One proton and four neutrons in the 0f7/2 shell with a schematic force: bounds on the lowest I = 19/2, T = 3/2 level

One proton and four neutrons occupy one j = 7/2 orbit, a finite basis of 16 states. In MeV,
H = −2 n₁ + n₂ + n₃ − n₄ − 3 n₅ − n₇,
where n_J counts the pairs of angular momentum J = 0, …, 7 (isospin 1 for even J, 0 for odd). Bound E, the lowest of the two levels with total spin I = 19/2 and isospin T = 3/2.

Bounds are rounded outwards (lower ones down, upper ones up), and the certificate's collected terms down. Gaps and percentages come from the printed numbers.

⟨H⟩ depends only on the mean n_J ≥ 0, so minimizing it under any conditions that every state obeys bounds E from below. There are 5·4/2 = 10 pairs, so E ≥ 10·(−3) = −30. Written as a sum over pairs, T² fixes Y = n₀ + n₂ + n₄ + n₆ at T(T + 1)/2 + 3·5·3/8 = 15/2. Likewise I² fixes X = 2 n₁ + 6 n₂ + 12 n₃ + 20 n₄ + 30 n₅ + 42 n₆ + 56 n₇ at I(I + 1) + 5·3·j(j + 1) = 399/4 + 945/4 = 336. These sum rules give −9.96, at n₄ = 27/11, n₅ = 5/2 and n₆ = 111/22.

The square of the rank-k multipole operator (k = 2, …, 7) can't be negative. Recoupled into pairs, it is G_k = 5 + 2 Σ R_k(J) n_J ≥ 0, with R_k(J) = −8(−1)^J{7/2 7/2 J; 7/2 7/2 k} (a 6j symbol). The isovector one (k ≥ 1) is G′_k = 15 + 2 (Σ_(J even) − 3 Σ_(J odd)) R_k(J) n_J ≥ 0. The SO(5) quasi-spin Casimir gives n₀ = [(5 − v)(17 − v)/4 + t(t + 1) − 15/4]/8 at seniority v and reduced isospin t. State counting allows (v, t) = (3, 1/2) and (5, 3/2), with n₀ = 1/2 and 0, so n₀ ≤ 1/2.

Of these 14 inequalities the minimum violates one. Each step imposes the violated one that raises the bound most. Bounds come from the unrounded minima.
1. G₂ = 5 + (210 n₀ + 170 n₁ + 98 n₂ + 10 n₃ − 70 n₄ − 110 n₅ − 70 n₆ + 98 n₇)/105 is −55/21 there. Imposing G₂ ≥ 0 gives E ≥ −8.88, at n₄ ≈ 4.017, n₅ ≈ 1.178, n₆ ≈ 3.483 and n₇ ≈ 1.322.
Now all 14 hold. For a certificate, subtract the conditions with rounded multipliers, collect terms, and give all 10 pairs the lowest coefficient:
H ≥ H − 0.413 G₂ − 2.3 (Y − 15/2) − 0.0455 (X − 336)
≥ 30.4730 − 3.1260 n₀ − 2.7597 n₁ − 1.9585 n₂ + 0.4146 n₃ − 3.9347 n₄ − 3.9324 n₅ − 3.9357 n₆ − 3.9335 n₇
≥ 30.4730 − 10·3.9357 ≥ −8.89. The unrounded certificate, which isn't printed, proves the stronger −8.88.
Leaving out one group at a time, the linear program falls to −9.96 without the even-rank G_k, and can spare seniority, the G′_k or the odd-rank G_k.

Trial states in this sector bound E from above. One of greatest G₂, with n_J ≈ 0.43, 0, 0.98, 0.39, 1.78, 0.36, 4.31, 1.75, gives E ≤ −3.23. The best I = 19/2, T = 3/2 vector in 4 determinants (6 ms), with n_J ≈ 0.23, 0, 0.77, 0.02, 2.23, 1.21, 4.27, 1.27, gives E ≤ −6.33. The best vector's excess of 2.56 MeV over −8.89 comes from the certificate's terms (multiplier times value in the unrounded state), led by 1.9772·0.769 for n₂ (59%), 0.413·1.77 for G₂ (29%), 0.8097·0.233 for n₀ (7%) and 4.3503·0.0237 for n₃ (4%). The other 1% is rounding and smaller terms.

For O of the form a†a†a† (T1) or a†a†a (T2), the three-body terms of O†O + OO† ≥ 0 cancel, which leaves 37 matrix conditions on the n_J, of size ≤ 8. Step 1 violates four, above all T2 at rank 5/2 and isospin 1/2. That one implies 216 n₀ + 134 n₁ + 111 n₂ + 61 n₃ − 28 n₄ − 42 n₅ − 10 n₆ + 85 n₇ ≥ 0, where step 1 has −84, and this cut alone gives −8.28. With all 37, a minimum (uncertified) has n_J ≈ 0.25, 0.10, 0.04, 0.00, 3.38, 1.06, 3.83, 1.35.
conditions | E ≥ | gap | time
sum rules | −9.96 | 91% | <1 ms
linear program | −8.88 | 64% | 2 ms
+ T1 | −8.88 | 64% | 20 ms
+ T2 | −8.05 | 43% | 60 ms
Gaps to the upper bound are shares of the 4 MeV spread of the pair energies. So −8.05 ≤ E ≤ −6.33 MeV, with the lower bound from the T2 row, whose own certificate isn't printed.

Adding ⟨H⟩ ≤ −6.33 and extremizing each n_J encloses its mean in the true lowest state.
J | linear program | + T1, T2
0 | 0.00 to 0.50 | 0.00 to 0.50
1 | 0.00 to 1.25 | 0.00 to 0.73
2 | 0.00 to 1.28 | 0.02 to 1.08
3 | 0.00 to 0.59 | 0.00 to 0.44
4 | 0.76 to 5.23 | 1.80 to 4.02
5 | 0.00 to 2.19 | 0.30 to 1.58
6 | 2.16 to 5.89 | 3.16 to 5.17
7 | 0.24 to 2.50 | 0.74 to 1.98